Stability against breakup of α p K⁻ K⁻ π⁻

Five point charges move in continuous three-dimensional space, with H = Σ pᵢ²/2mᵢ + Σᵢ<ⱼ qᵢqⱼ/rᵢⱼ and ħ = 1. Particles 1 to 5 are α, p, K⁻, K⁻, π⁻, with charges +2, +1, −1, −1, −1 and masses 35.28, 8.88, 4.672, 4.672, 1.321 in muon masses, so that energies are in muonic hartree. Only Coulomb forces act, and nothing decays. E is the bottom of the spectrum, at zero total momentum, with identical particles symmetric in space. Labels such as 13 name groups of particles. Is there a bound state, and by how much?

All bounds are rounded outwards (lower ones down, upper ones up). Percentages come from the printed numbers and, except the first trial function's, are rounded down.

By the HVZ theorem the continuum starts at the lowest breakup into two fragments. A trial energy proves binding only against lower bounds on those. A fragment with no attraction counts as 0, and a pair with attraction −g/r and ν = 1/mᵢ + 1/mⱼ has −g²/(2ν). Triples are bounded below by a verified local energy (Barta) or by their pairs, and quadruples by a splitting into triples. Upper bounds come from Gaussians or from their own breakups. Rounded outwards:
13 (α K⁻), 14: g = 2, ν = 1/35.28 + 1/4.672, energy [−8.251310, −8.251309]
15 (α π⁻): g = 2, ν = 1/35.28 + 1/1.321, energy [−2.546646, −2.546645]
23 (p K⁻), 24: g = 1, ν = 1/8.88 + 1/4.672, energy [−1.530673, −1.530672]
25 (p π⁻): g = 1, ν = 1/8.88 + 1/1.321, energy [−0.574968, −0.574967]
123 (α p K⁻), 124: [−8.261200, −8.251309], not shown to be below its pair 13
125 (α p π⁻): [−2.552220, −2.546645], not shown to be below its pair 15
134 (α K⁻ K⁻): [−11.953280, −11.928962], at least 44% below its pair 13
135 (α K⁻ π⁻), 145: [−8.970320, −8.951513], at least 8.4% below its pair 13
234 (p K⁻ K⁻): [−1.611440, −1.599751], at least 4.5% below its pair 23
235 (p K⁻ π⁻), 245: [−1.533240, −1.530672], not shown to be below its pair 23
1234 (α p K⁻ K⁻): [−12.139081, −11.928962]
1235 (α p K⁻ π⁻), 1245: [−9.089446, −8.974036]
1345 (α K⁻ K⁻ π⁻): [−12.033801, −11.928962]
2345 (p K⁻ K⁻ π⁻): [−1.833156, −1.599751]

The breakups, up to symmetry, are:
fragments | their charges | energy
134 + 25 | 0, 0 | [−12.528248, −12.503929]
1345 + 2 | −1, +1 | [−12.033801, −11.928962]
1234 + 5 | +1, −1 | [−12.139081, −11.928962]
135 + 24 | 0, 0 | [−10.500993, −10.482185]
235 + 14 | −1, +1 | [−9.784550, −9.781981]
1235 + 4 | +1, −1 | [−9.089446, −8.974036]
123 + 45 | +2, −2 | [−8.261200, −8.251309]
234 + 15 | −1, +1 | [−4.158086, −4.146396]
125 + 34 | +2, −2 | [−2.552220, −2.546645]
2345 + 1 | −2, +2 | [−1.833156, −1.599751]
345 + 12 | −3, +3 | 0
The lowest is 134 + 25.

A first trial function is exp(−Σ aᵢⱼrᵢⱼ²), with a₁₃ = a₁₄ = 13, a₁₅ = 0.012, a₂₃ = a₂₄ = 0.018, a₂₅ = 0.37 and the rest zero. Its kinetic energy is (3/2)Σaν ≈ (3/2)(2 × 13 × 0.2424 + 0.012 × 0.7853 + 2 × 0.018 × 0.3267 + 0.37 × 0.8696) ≈ 9.97. Each ⟨1/r⟩ is √(8/(πΩ)), where Ω is the pair's resistance in a network of conductances aᵢⱼ: Ω₁₂ = 21.02, Ω₁₃ = Ω₁₄ = 0.07686, Ω₁₅ = 22.34, Ω₂₃ = Ω₂₄ = 21.04, Ω₂₅ = 2.639, Ω₃₄ = 0.1536, Ω₃₅ = Ω₄₅ = 22.36. The potential energy is 2 × 0.3481 − 4 × 5.756 − 2 × 0.3376 − 2 × 0.3479 − 0.9823 + 4.072 + 2 × 0.3375 ≈ −19.93. The total, about −9.96, is 20% short of −12.528248.

Sums of such Gaussians, symmetrized and with every aᵢⱼ locally optimized as a random search adds terms, under a growing cap on their widths, give in ball arithmetic the upper bounds U. Margins are relative, and rounded down.
Gaussians | U | margin below −12.528248 | below −12.503929 (no proof) | seconds
1 | −11.0424 | −11.9% | −11.7% | 0.2
4 | −12.3035 | −1.80% | −1.61% | 0.9
12 | −12.4741 | −0.433% | −0.239% | 2.8
35 | −12.502092 | −0.209% | −0.0147% | 5.8
100 | −12.503851 | −0.195% | −6.24×10⁻⁴% | 13
300 | −12.503927 | −0.195% | −1.60×10⁻⁵% | 52

The best U stays 2.0×10⁻⁶ above the fragments' upper bound, with ⟨r₃₅⟩ = 85 in the last trial state. So no binding is found, though these bounds don't exclude it. A separate splitting of H into triples gives E ≥ −13.579, so the binding energy is at most 1.08.